Anticommutation bounds for Ising bonds with mixed axes on a 2×3 grid

With Pauli matrices X, Y, Z on 6 sites, H is the sum of
XᵢXⱼ on i–j = 2–3, 4–5
2ZᵢZⱼ on i–j = 1–2, 2–5, 5–6
3YᵢYⱼ on i–j = 1–4, 3–6
Bound its lowest eigenvalue E₀.

Bounds, including those on the stars' eigenvalues, are rounded outwards (lower ones down, upper ones up). Percentages come from the printed bounds.

The 7 terms alone give E₀ ≥ −2×1 − 3×2 − 2×3 = −14. If strings P anticommute in pairs, (Σ cP)² = Σ c². Split H into such groups, and add up their minima:
  X₂X₃ ≥ −1
  X₄X₅ + 2Z₂Z₅ ≥ −√5
  2Z₁Z₂ + 3Y₁Y₄ ≥ −√13
  2Z₅Z₆ + 3Y₃Y₆ ≥ −√13
So E₀ ≥ −1 − √5 − 2×√13 ≥ −10.448.

Halving some terms between two groups does better:
  X₂X₃ + Z₂Z₅ ≥ −√2
  X₄X₅ + Z₂Z₅ ≥ −√2
  2Z₁Z₂ + 3Y₁Y₄ ≥ −√13
  2Z₅Z₆ + 3Y₃Y₆ ≥ −√13
So E₀ ≥ −2×√2 − 2×√13 ≥ −10.040.

Or split H into stars, each with half of each of one site's bonds. Their lowest eigenvalues are at least −1.803 for {1,6}, −2.062 for {2,5} and −1.582 for {3,4}, so E₀ ≥ −10.894.

From above, take a stabilizer state with Z₂Z₅ = Y₁Y₄ = Y₃Y₆ = −1. The other 4 terms average 0, as each anticommutes with one of these (X₂X₃ with Z₂Z₅, X₄X₅ with Z₂Z₅, Z₁Z₂ with Y₁Y₄, Z₅Z₆ with Y₃Y₆). So E₀ ≤ −2×3 − 2 = −8.

Diagonalization certifies −9.48724 ≤ E₀ ≤ −9.48723. Relative to that upper bound, the groups are 5.8% off, the stars 15% and the stabilizer state 16%. A moment bound minimizes ⟨H⟩ requiring only ⟨O†O⟩ ≥ 0, for O in the span of 1 and:
  the 18 single Paulis (6 moments after symmetry): no gain over −14
  the 7 terms, knowing only which anticommute (Lovász): E₀ ≥ −9.832, 3.6% off
  the terms, with their true products (12 moments): E₀ ≥ −9.832, 3.6% off
  + all strings on a site or bond (21 moments): E₀ ≥ −9.667, 1.9% off
  + products of touching terms (26 moments): E₀ ≥ −9.48724, <0.001% off
  + products of any two terms (32 moments): E₀ ≥ −9.48724, <0.001% off

Uncertified means of each type of term:
term | Lovász | last relaxation | a ground state
XX | −0.475 | −0.267 | −0.267
ZZ | −0.667 | −0.678 | −0.678
YY | −0.813 | −0.814 | −0.814